LiHe⁴⁺ at a bond length of 2, 4dδ state: a lower bound for an excited state, by cutting at its nodes

An electron moves around two fixed nuclei on the z axis: A, of charge 3, at z = −1, and B, of charge 2, at z = 1. Its distances are a from A and b from B. In atomic units, without the constant Coulomb energy between A and B,
  H = −∇²/2 + V, with V = −3/a − 2/b.
Use the prolate spheroidal coordinates λ = (a + b)/2 and μ = (a − b)/2, and let p = λ² − μ², so that λ ≥ 1, −1 ≤ μ ≤ 1 and V = μ/p − 5λ/p. The eigenfunctions with angular momentum 2 about the axis can be taken to be (x + iy)² times a function of λ times a function of μ. E is the energy of the one with one node in λ and no nodes in μ, named here by its united-atom limit. Numerically, E ≈ −0.687312 (computed). The task is to prove E ≥ −0.6877 without a basis set.

With the factor (x + iy)² taken out, 2p(H + 0.6877) acts as the sum of
  L = −(λ² − 1)∂²/∂λ² − 6λ∂/∂λ + 1.3754λ² − 10λ and
  M = −(1 − μ²)∂²/∂μ² + 6μ∂/∂μ + 2μ − 1.3754μ².
Let F be L's eigenvalue with one node, and G be M's with no nodes. If −0.6877 is replaced by a higher energy, F + G falls, because p > 0, and it vanishes at E. So the claim is that F + G ≥ 0. Numerically F ≈ 0.31243 and G ≈ −0.30289, so the two lower bounds can afford to lose 0.00954 between them.

To bound an eigenvalue with n nodes, cut the range at any n points. Vanishing there is n conditions, so by the min–max principle the eigenvalue is at least the lowest of the pieces' own lowest eigenvalues, for functions that vanish at the cuts. Nothing is lost if the cuts are at the true nodes. By Barta's inequality, a piece's lowest eigenvalue is at least the infimum of w = Lφ/φ, or Mφ/φ, for any smooth φ that is positive inside it. Take φ to be exp(−S) times a factor that vanishes at the cuts, with separate coefficients in S on each piece. Each round works on one variable, and first tries moving its cuts, if any are free to move. If there are none, or that wins back too little of the loss, it adds a term instead. The terms to try are drawn at random from a short list, with some constants sized from the computed mean of λ on its outermost piece. They are judged by the total over the pieces, since moving the cuts can share out a gain. Optimized values are only computed. The losses come from the printed numbers, as does the final percentage, which is rounded up.

A hydrogen-like 4d orbital with this energy has its radial node at r ≈ 2.56. At that distance from the axis in the midplane, λ = √(1 + r²), so first cut at λ = 2.7. With only λ in S, some piece has no bound (computed), so include ln(λ) too.
On 1 ≤ λ ≤ 2.7, with φ = (2.7 − λ) exp(−αλ − β ln(λ)),
  w = −β(λ² − 1)/λ² + 6β + (6α − 10)λ + 1.3754λ² − 2β(λ² − 1)/(λ(2.7 − λ)) − 2α(λ² − 1)/(2.7 − λ) + 6λ/(2.7 − λ) − (β/λ + α)²(λ² − 1).
The best choice is α ≈ 1.278 and β ≈ −0.0506, for which inf w ≈ 2.27.
On λ ≥ 2.7, with φ = (λ − 2.7) exp(−αλ − β ln(λ)),
  w = −β(λ² − 1)/λ² + 6β + (6α − 10)λ + 1.3754λ² + 2β(λ² − 1)/(λ(λ − 2.7)) + 2α(λ² − 1)/(λ − 2.7) − 6λ/(λ − 2.7) − (β/λ + α)²(λ² − 1).
The best choice is α ≈ 1.0155 and β ≈ 0.73527, for which inf w ≈ −2.66.

μ needs no cut.
On −1 ≤ μ ≤ 1, with φ = exp(−αμ),
  w = −α²(1 − μ²) + (2 − 6α)μ − 1.3754μ².
The best choice is α ≈ 0.333, for which inf w ≈ −1.38.

Round 1. The bounds lose 3.0 on F and 1.1 on G, so work on F. The lowest piece is λ ≥ 2.7. A piece's level rises as it shrinks, so adjust the cut numerically, towards equal bounds. Rounded, the new cut is at λ = 3.0556, and inf w on the pieces is 0.2949 and 0.2947.

Round 2. The bounds lose 0.018 on F and 1.1 on G, so work on G. The best S is about 0.333μ, for which w is −1.1, −0.4, −0.1, −0.3 and −0.9 at μ = −0.9, −0.5, 0, 0.4 and 0.8. Try another term in S:
  term | inf w
  1/(2 − μ) | −0.4203
  μ² | −0.3181
  ln(2 + μ) | −0.4294
  μ⁴ | −0.5419
  ln(1 + μ²) | −0.4318
Keep μ², so that S = αμ + βμ².

Round 3. The bounds lose 0.018 on F and 0.015 on G, so work on F. An attempt to move the cut gains little. The piece whose bound is furthest below its own computed level is 1 ≤ λ ≤ 3.0556, where the best S is about 1.1371λ − 0.137 ln(λ), for which w is 0.313, 0.315, 0.296, 0.340 and 0.872 at λ = 1.1, 1.6, 2, 2.5 and 2.9. Try another term in S:
  term | inf w on each piece
  λ³ | 0.3064, 0.2947
  λ² | 0.3087, 0.2947
  1/(1 + λ) | 0.3084, 0.3044
  ln(5 + λ) | 0.3108, 0.3029
  1/(5 + λ) | 0.3120, 0.3090
On the unbounded piece, λ² or λ³ would send w to −∞, so neither is ever used there, and the last entry in such a row is just the old bound.
Keep 1/(5 + λ), which has the highest total, so that S = αλ + β ln(λ) + γ/(5 + λ).

Round 4. The bounds lose 0.0034 on F and 0.015 on G, so work on G. The best S is about 0.347μ − 0.095μ², for which w is −0.204, −0.307, −0.310, −0.292 and −0.298 at μ = −0.9, −0.5, 0, 0.4 and 0.8. Try another term in S:
  term | inf w
  μ⁴ | −0.31366
  1/(2 + μ) | −0.31042
  ln(2 − μ) | −0.30558
  ln(1 + μ²) | −0.31401
Keep ln(2 − μ), so that S = αμ + βμ² + γ ln(2 − μ).

The bounds are now about 0.30895 and −0.30558, whose sum is safely positive. So it is enough to prove F ≥ 0.307 and G ≥ −0.307. On each piece, try subsets of the terms, and keep the fewest that leave room for rounding. Round their coefficients one at a time, optimizing the rest again. With these rounded coefficients, each piece's inequality is one for a polynomial on an interval, and is proved by Bernstein subdivision:
  1 ≤ λ ≤ 3.0556: φ = (3.0556 − λ) exp(−S) with S = 1.174λ − 0.088 ln(λ) + 3/(5 + λ) gives w ≥ 0.307
  λ ≥ 3.0556: φ = (λ − 3.0556) exp(−S) with S = 1.168λ − 0.124 ln(λ) + 1.8/(5 + λ) gives w ≥ 0.307
  −1 ≤ μ ≤ 1: φ = exp(−S) with S = 0.419μ − 0.073μ² + 0.14 ln(2 − μ) gives w ≥ −0.307
Hence F + G ≥ 0, and E ≥ −0.6877, which is within 0.057% of the computed E.